Choosing N-representability conditions beyond P, Q and G: 7 electrons in 6 orbitals of the radical [N]=NCl with its N1–N2–Cl angle at 75°

The radical ClN₂ (SMILES [N]=NCl, with its heavy atoms numbered from the left), with its N1–N2–Cl angle set to 75°. It lies in the xy plane. Bond lengths in Å: N1–N2 1.13; N2–Cl 1.83. We keep 7 electrons in 6 localized ROHF/def2-SVP orbitals of the doublet, and freeze the other 24. Filled in the mean field: 1 = sp(N1), 2 = σ(N1–N2–Cl), 3 = πz(N1–N2). Half filled: 4 = sp(N1) + p(Cl). Empty: 5 = πz*(N1–N2), 6 = σ*(N1–N2–Cl).

H = Σ h_pq E_pq + ½ Σ (pq|rs)(E_pq E_rs − δ_qr E_ps), where E_pq = a_p†a_q + b_p†b_q, and a and b annihilate up and down electrons. Our bounds are for this finite model, defined by these rounded integrals, with h_pq = h_qp, (pq|rs) = (qp|rs) = (rs|pq) and all others zero. Repulsion integrals under 8 were replaced by their mean field. All energies are in millihartree.
h11 = −3629, h22 = −3596, h33 = −3435, h44 = −2468, h55 = −3096, h66 = −2952, h12 = −53, h14 = −58, h16 = −17, h24 = −368, h26 = −157, h35 = −294, h46 = −208
(11|11) = 768, (11|22) = 440, (11|33) = 477, (11|44) = 343, (11|55) = 528, (11|66) = 468, (22|22) = 553, (22|33) = 488, (22|44) = 429, (22|55) = 488, (22|66) = 513, (33|33) = 572, (33|44) = 348, (33|55) = 571, (33|66) = 505, (44|44) = 462, (44|55) = 350, (44|66) = 382, (55|55) = 601, (55|66) = 525, (66|66) = 551
(12|12) = 31, (13|13) = 38, (14|14) = 21, (15|15) = 65, (16|16) = 51, (23|23) = 21, (24|24) = 94, (25|25) = 14, (26|26) = 118, (34|34) = 8, (35|35) = 173, (36|36) = 15, (45|45) = 8, (46|46) = 49, (56|56) = 21
(11|12) = 11, (11|14) = 36, (11|16) = −35, (11|24) = 108, (11|26) = 115, (11|35) = 163, (11|46) = 99, (22|14) = 9, (22|16) = 28, (22|24) = 42, (22|26) = −10, (33|12) = −9, (33|24) = 95, (33|26) = −19, (33|46) = 16, (44|12) = 14, (44|16) = 23, (44|24) = −48, (44|26) = 21, (44|35) = 14, (55|14) = 12, (55|24) = 103, (55|26) = −11, (55|46) = 24, (66|12) = −9, (66|16) = 8, (66|24) = 85, (66|26) = −36, (66|35) = −23
(12|14) = 23, (12|16) = 32, (12|26) = 21, (12|35) = 16, (12|46) = 9, (13|15) = 47, (14|16) = 24, (14|26) = 16, (14|35) = 19, (14|46) = 11, (15|23) = 10, (15|34) = 8, (16|24) = −9, (16|26) = −10, (16|35) = −17, (16|46) = −9, (23|34) = 10, (23|56) = 18, (24|35) = 16, (24|46) = 28, (25|36) = 14, (25|45) = 9, (26|35) = 113, (26|46) = 66, (34|56) = 10, (35|46) = 69, (36|45) = 8

How cheaply can we bound the energy E of the lowest doublet to within 0.3? The variational 2-RDM (two-electron reduced density matrix) lower bound, or bootstrap, is a semidefinite program. Its unknowns are the one- and two-body moments (expectation values), and it minimizes ⟨H⟩ under conditions that the true state meets. The moments that it finds, the minimizer, need not be those of any state. They can be taken real, and averaged over spin rotations and the changes of orbitals' signs that leave H unchanged. For an open shell, averaging over rotations makes the program smaller but the bound weaker. We start with the sum rules ⟨N⟩ = 7, ⟨E_pq N⟩ = 7⟨E_pq⟩ and ⟨S²⟩ = ¾, and with ⟨O†O⟩ ≥ 0 for every O that removes two electrons (the P condition), adds two (Q) or moves one (G). At each step we try further conditions, going on to larger ones, up to a limit, if none gains much. We shortlist them by their results, and from that list keep the cheapest that meets the target, or else the cheapest that gains at least three quarters as much as the best.

For orbital 1, say, α1 = a1†a1, β1 = b1†b1, α1′ = 1 − α1, n1 = E11, m1 = 2 − n1, q1 = n1 − 1, S1 is its spin, and z1, s1 and d1 project on zero, single and double occupation. A configuration lists the number of electrons in each orbital. The upper bound comes from a trial state, here the lowest doublet eigenvector, at −14420.374. Its main configurations, with their weights rounded down, are 222100 93.8%, 220120 2.1%, 211111 1.4%, 221011 0.73%, 202102 0.50%, 212002 0.35%. Numbers are computed in floating point unless they are called proved. Proved bounds are rounded outwards. Unproved energies and gains can be off by 1 in their last digit, as we round them so that they add up. Working uses the printed numbers, an expectation value given without working uses the unrounded moments, and a 0 may be a small number rounded.

Step 1. P, Q and G give −14430.479, which leaves a gap of 10.105. We show a few of the moments, rounded, in units of 10⁻⁴. We mostly pick ones that differ a lot from the trial state's, or that a test below depends on.
moment | meaning | trial state | minimizer
d5 | πz*(N1–N2) doubly occupied | 250 | 303
z2 | σ(N1–N2–Cl) empty | 58 | 117
m3n5 | holes in πz(N1–N2) times electrons in πz*(N1–N2) | 1129 | 1370
S2·S4 | spin correlation of σ(N1–N2–Cl) and orbital 4 | −13 | −181
S4·S5 | spin correlation of orbital 4 and πz*(N1–N2) | 0 | 161
E42 | an electron from σ(N1–N2–Cl) to orbital 4 | 76 | −47
E53² | a pair from πz(N1–N2) to πz*(N1–N2) | −2903 | −3158
Against the trial state, the minimizer changes the terms of H that move no electrons by +18.66. Among the others, it saves most on moving an electron from σ(N1–N2–Cl) to orbital 4 (−6.55), then a pair from πz(N1–N2) to πz*(N1–N2) (−4.42), then two electrons from σ(N1–N2–Cl) and πz(N1–N2) to πz*(N1–N2) and σ*(N1–N2–Cl) (−4.39).

To find the numbered tests, we scan thousands of simple inequalities at the minimizer, and pick a few that it breaks, favouring short ones with a large estimated gain.

(1) The spin of orbital 4 can couple to πz*(N1–N2) only while that holds one electron, and S4·S5 is −¾ in a singlet and ¼ in a triplet. So S4·S5 ≤ ¼ s5.
⟨¼ s5 − S4·S5⟩ = ¼(313) − 161 ≈ −83, which is impossible. The trial state gives 57.

(2) The spin of σ(N1–N2–Cl) can't pair fully with orbital 4 and σ*(N1–N2–Cl) at once. They have spin j ≤ 1, and its product with a spin ½ is at least −(j + 1)/2. So S2·(S4 + S6) ≥ −s2.
⟨s2 + S2·S4 + S2·S6⟩ = 173 + (−181) + (−83) = −91, which is impossible. The trial state gives 112. Mixing in 91/203 ≈ 45% of the trial state would repair it, so alone it can close at most that much of the gap.

(3) An odd number of electrons in sp(N1), πz(N1–N2), orbital 4 and πz*(N1–N2) leaves a net spin. With Y = m1 + m3 − q4 − n5 and T = S1 − S3 + S4 − S5, Y + 2Tz is odd, so its square is at least 1, and averaging over rotations gives 3Y² + 4T² ≥ 3.
⟨Y²⟩ = ⟨1 + m1 + m3 + n5 + 2 z1 + 2 z3 − s4 + 2 d5 + 2 m1m3 − 2 m1q4 − 2 m1n5 − 2 m3q4 − 2 m3n5 + 2 q4n5⟩ = 10000 + 147 + 776 + 918 + 2(69) + 2(273) − 9649 + 2(303) + 2(101) − 2(66) − 2(232) − 2(−66) − 2(1370) + 2(−114) = 252
⟨T²⟩ = ⟨¾ s1 + ¾ s3 + ¾ s4 + ¾ s5 − 2 S1·S3 + 2 S1·S4 − 2 S1·S5 − 2 S3·S4 + 2 S3·S5 − 2 S4·S5⟩ = ¾(9) + ¾(231) + ¾(9649) + ¾(313) − 2(−10) + 2(−12) − 2(2) − 2(43) + 2(−136) − 2(161) = 6963.5
⟨3Y² + 4T² − 3⟩ = 3(252) + 4(6963.5) − 30000 = −1390, which is impossible. The trial state gives 454. So alone it can close at most 1390/1844 ≈ 75% of the gap.

Erdahl's T1 condition is ⟨O†O + OO†⟩ ≥ 0 for any sum O of products of three annihilators. The three-body terms cancel. T2 is like T1, but for products of a creator followed by two annihilators. Braces limit O to some orbitals. Three sets in braces give the orbitals for each of O's three factors. Doublet or quartet limits O to that spin. We can ask that a few orbitals have a positive reduced density matrix, with only the electron numbers and spins that the other orbitals can complete. Its higher moments are new unknowns, shared with any other condition on those orbitals.
A condition's cost is its number of Lagrange multipliers: one for an equation or inequality, and r(r + 1)/2 for each spin block with r rows, which makes 2034 for P, Q and G. Its least eigenvalue is that of its matrix at the current minimizer, in the moments' units, with a row for each distinct product of operators. Its gain is the rise in the bound when we add it and solve again. A density matrix has a row for each allowed state. Higher moments are chosen to make the least eigenvalue as large as possible, even where kept conditions share them.
To search for good orbitals for a type of condition, we estimate the gains of many choices, solve with up to three of the most promising, and list the best. Other candidates may just take the orbitals of a numbered test. In all we solve with 14 conditions, and list 8.
condition | cost | least eigenvalue | gain
(3) alone | 1 | – | 0.284
(2) alone | 1 | – | 0.175
density matrix of {4,5} | 15 | −41 | 0.157
(1) for every choice of orbitals | 30 | – | 0.215
T1 on {2,4,6} | 37 | −76 | 1.037
quartet T2 on {2,4,6} | 45 | −92 | 0.862
density matrices of {2,4,6} and {3,4,5} | 208 | −12 | 2.794
T1 on {2,4}{3,6}{4,5,6} | 246 | −148 | 1.359
We keep the density matrices of {2,4,6} and {3,4,5}, and the gap falls to 7.311.

Step 2.
moment | meaning | trial state | minimizer
n6 | electrons in σ*(N1–N2–Cl) | 489 | 593
z1 | sp(N1) empty | 39 | 72
m1n5 | holes in sp(N1) times electrons in πz*(N1–N2) | 101 | 244
m3n5 | holes in πz(N1–N2) times electrons in πz*(N1–N2) | 1129 | 1308
E52E63 | electrons from σ(N1–N2–Cl) to πz*(N1–N2) and from πz(N1–N2) to σ*(N1–N2–Cl) | 536 | 279

(4) This tests the amplitude for moving a pair from sp(N1) to πz*(N1–N2) with the T1 operators u = a3a5b5, v = a3a6b6 and w = a1b1a3, writing (u,v) for ⟨u†v + vu†⟩.
(u,u) = ⟨α3α5β5 + α3′α5′β5′⟩ = ⟨½ m3 + d5 − ½ m3n5⟩ = ½(763) + 289 − ½(1308) = 16.5
(v,v) = ⟨α3α6β6 + α3′α6′β6′⟩ = ⟨½ m3 + d6 − ½ m3n6⟩ = ½(763) + 140 − ½(371) = 336
(w,w) = ⟨α1β1α3 + α1′β1′α3′⟩ = ⟨1 − m1 − ½ m3 + z1 + ½ m1m3⟩ = 10000 − 155 − ½(763) + 72 + ½(117) = 9594
(u,v) = ⟨a6†b6†b5a5⟩ = ⟨½ E65²⟩ = ½(156) = 78
(u,w) = ⟨a5†b5†b1a1⟩ = ⟨½ E51²⟩ = ½(−1137) = −568.5
(v,w) = ⟨a6†b6†b1a1⟩ = ⟨½ E61²⟩ = ½(−988) = −494
For O = 17u − 2v + w, (O,O) = 289(16.5) + 4(336) + 9594 − 68(78) + 34(−568.5) − 4(−494) = −6950.5, which is impossible. The trial state gives 1364. So alone it can close at most 6950.5/8314.5 ≈ 84% of the gap.

(5) W = 2 S1·S6 + S1·S3 vanishes unless sp(N1) has an unpaired electron. If only orbital 6 has one too, W ≥ −3/2, and if only 3 has, W ≥ −¾. If both have, W is ¾ in the quartet and −¾ ± ½√3 in the doublets. So, rounding down, W ≥ −(13/8) s1.
⟨(13/8) s1 + 2 S1·S6 + S1·S3⟩ = (13/8)(11) + 2(−17) + (−8) ≈ −24.1, which is impossible. The trial state gives 15.3.

T2′ extends T2 by letting each of its two squares add its own single annihilators, on any of the same orbitals, to O.
We solve with 34 conditions, and list 12. From a long list like this one we also drop some at random, but never the best of all.
condition | cost | least eigenvalue | gain
(4) alone | 1 | – | 0.143
T1 on {3}{1,5,6}{1,5,6} | 51 | −26 | 0.202
density matrix of {1,3,6} | 104 | −2.0 | 0.217
(5) for every choice of orbitals | 120 | – | 0.079
density matrices of {1,3,5} and {1,4,6} | 208 | −2.4 | 0.696
T2′ on {1,6}†{1}{2,4,6} | 231 | −17 | 0.268
density matrices of {1,3,5}, {1,3,6} and {1,4,6} | 312 | −2.4 | 0.901
density matrices of {1,2,4}, {1,3,5}, {1,3,6} and {1,4,6} | 416 | −2.5 | 1.137
T2′ on {2,3,4,5,6}†{3}{5,6} | 520 | −44 | 0.304
all of T1 | 2695 | −63 | 2.568
T2 on {1,3,5,6}†{1,6}{1,2,3,4,5,6} | 3906 | −39 | 1.275
T2′ on {1,2,3,4,5,6}†{1,3}{1,3,5,6} | 4035 | −52 | 1.470
We keep all of T1, and the gap falls to 4.743.

Step 3.
moment | meaning | trial state | minimizer
n5 | electrons in πz*(N1–N2) | 727 | 816
z1 | sp(N1) empty | 39 | 59
S1·S4 | spin correlation of sp(N1) and orbital 4 | −2 | 14
S5·S6 | spin correlation of πz*(N1–N2) and σ*(N1–N2–Cl) | −65 | −93
E62E53 | electrons from σ(N1–N2–Cl) to σ*(N1–N2–Cl) and from πz(N1–N2) to πz*(N1–N2) | −2289 | −2455

(6) This tests the spins and occupations of sp(N1) and orbital 4 with the T2′ operators u = a1E14, v = m1a4, w = a1E16 and x = m1a6.
(u,u) = ⟨m1 − z1 − 2 S1·S4⟩ = 128 − 59 − 2(14) = 41
(v,v) = ⟨m1 + 2 z1⟩ = 128 + 2(59) = 246
(w,w) = ⟨m1 − z1 − 2 S1·S6⟩ = 128 − 59 − 2(−8) = 85
(x,x) = ⟨m1 + 2 z1⟩ = 128 + 2(59) = 246
(u,v) = ⟨½ m1 + z1⟩ = ½(128) + 59 = 123
(u,w) = ⟨−½ E64m1 + E61E14⟩ = −½(41) + 2 = −18.5
(u,x) = 0
(v,w) = 0
(v,x) = 0
(w,x) = ⟨½ m1 + z1⟩ = ½(128) + 59 = 123
For O = 6u − 3v + 2w − x, (O,O) = 36(41) + 9(246) + 4(85) + 246 − 36(123) + 24(−18.5) − 12(0) − 12(0) + 6(0) − 4(123) = −1088, which is impossible. The trial state gives 512.

Three-positivity is ⟨O†O⟩ ≥ 0 for every O with terms of degree one and three, with the three-body moments as new unknowns.
We solve with 7 conditions, and list 5.
condition | cost | least eigenvalue | gain
T2′ on {1}†{1}{4,6} | 58 | −18 | 0.119
T2′ on {1,4,6} | 606 | −23 | 0.183
three-positivity on {1,4,6} | 1094 | −13 | 0.190
density matrices of {1,2,4,6} and {1,3,4,6} | 1692 | −0.75 | 1.146
T2′ on {1,2,3,4,5,6}†{1,3}{1,3,5,6} | 4035 | −12 | 0.321
We keep the density matrices of {1,2,4,6} and {1,3,4,6}, and the gap falls to 3.597.

Step 4.
moment | meaning | trial state | minimizer
m3 | holes in πz(N1–N2) | 683 | 744
n5 | electrons in πz*(N1–N2) | 727 | 801
S5·S6 | spin correlation of πz*(N1–N2) and σ*(N1–N2–Cl) | −65 | −85
E53E64 | electrons from πz(N1–N2) to πz*(N1–N2) and from orbital 4 to σ*(N1–N2–Cl) | −1161 | −1312
E62E53 | electrons from σ(N1–N2–Cl) to σ*(N1–N2–Cl) and from πz(N1–N2) to πz*(N1–N2) | −2289 | −2451
Against the trial state, the minimizer changes the terms of H that move no electrons by +6.73. Among the others, it saves most on moving two electrons from σ(N1–N2–Cl) and πz(N1–N2) to πz*(N1–N2) and σ*(N1–N2–Cl) (−3.85), then two electrons from πz(N1–N2) and orbital 4 to πz*(N1–N2) and σ*(N1–N2–Cl) (−2.00), then a pair from πz(N1–N2) to πz*(N1–N2) (−1.90).

We solve with 7 conditions, and list 4.
condition | cost | least eigenvalue | gain
quartet T2 on {1,3,5,6} | 300 | −3.4 | 0.029
T2′ on {2,3,5,6}†{4,5}{2,3,4,5,6} | 3181 | −11 | 0.118
quartet T2 | 4095 | −8.9 | 0.334
T2′ on {2,3,4,5,6}†{3,4,5,6}{2,3,4,5,6} | 9790 | −21 | 1.074
We keep T2′ on {2,3,4,5,6}†{3,4,5,6}{2,3,4,5,6}, and the gap falls to 2.523.

Step 5.
moment | meaning | trial state | minimizer
m1 | holes in sp(N1) | 97 | 123
n5 | electrons in πz*(N1–N2) | 727 | 770
S2·S4 | spin correlation of σ(N1–N2–Cl) and orbital 4 | −13 | −26
E53E64 | electrons from πz(N1–N2) to πz*(N1–N2) and from orbital 4 to σ*(N1–N2–Cl) | −1161 | −1237
E62E53 | electrons from σ(N1–N2–Cl) to σ*(N1–N2–Cl) and from πz(N1–N2) to πz*(N1–N2) | −2289 | −2360

We solve with 9 conditions, and list 7.
condition | cost | least eigenvalue | gain
density matrices of {1,2,3}, {1,2,5}, {1,3,5} and {1,4,5} | 416 | 0.10 | 0.000
density matrix of {1,3,5,6} | 846 | −0.06 | 0.148
quartet T2 | 4095 | −4.5 | 0.062
three-positivity on {1,3,5,6} | 5732 | −0.37 | 0.025
T2′ on {1,2,3,4,5,6}†{3,5,6}{2,3,4,5,6} | 11076 | −11 | 0.774
three-positivity on {1,3,4,5,6} | 21330 | −5.7 | 0.318
all of T2 | 27531 | −12 | 0.745
We keep T2′ on {1,2,3,4,5,6}†{3,5,6}{2,3,4,5,6}, and the gap falls to 1.749.

Step 6.
moment | meaning | trial state | minimizer
n5 | electrons in πz*(N1–N2) | 727 | 773
S2·S4 | spin correlation of σ(N1–N2–Cl) and orbital 4 | −13 | −39
S4·S6 | spin correlation of orbital 4 and σ*(N1–N2–Cl) | −7 | 8
E53E64 | electrons from πz(N1–N2) to πz*(N1–N2) and from orbital 4 to σ*(N1–N2–Cl) | −1161 | −1258
E62E53 | electrons from σ(N1–N2–Cl) to σ*(N1–N2–Cl) and from πz(N1–N2) to πz*(N1–N2) | −2289 | −2320

condition | cost | least eigenvalue | gain
quartet T2 | 4095 | −4.6 | 0.030
all of T2 | 27531 | −9.0 | 0.278
all of T2′ | 30201 | −16 | 0.746
We keep all of T2′, and the gap falls to 1.003.

We stop here, as the conditions have grown too costly.

These six additions cost 55662, and fall short of the target. Leaving out each addition in turn would lose 0.000, 0.002, 0.053, 0.000, 0.000 and 0.746. For comparison, P, Q and G would leave 5.054 with all of T1 at a cost of 2695, or 1.071 with all of T2′ at a cost of 30201.

For the member of the multiplet with Sz = S, which S₊ annihilates, instead of the average over rotations, P, Q and G alone would cost 5772 and leave an energy gap of 5.373.

For the conditions that we kept, the Lagrange multipliers write H as a constant plus terms with nonnegative expectation values (a sum-of-squares certificate, too long to print). Rounding them and the trial state, checking in exact arithmetic and rounding the result outwards proves −14421.378 ≤ E ≤ −14420.374.
Evaluating the certificate in the trial state shows where the remaining gap is, rounded so as to add up: 0.006 in Q, 0.337 in G, 0.013 in all of T1, 0.023 in the density matrices of {1,2,4,6} and {1,3,4,6} and 0.624 in all of T2′. The other conditions have under 0.001 each.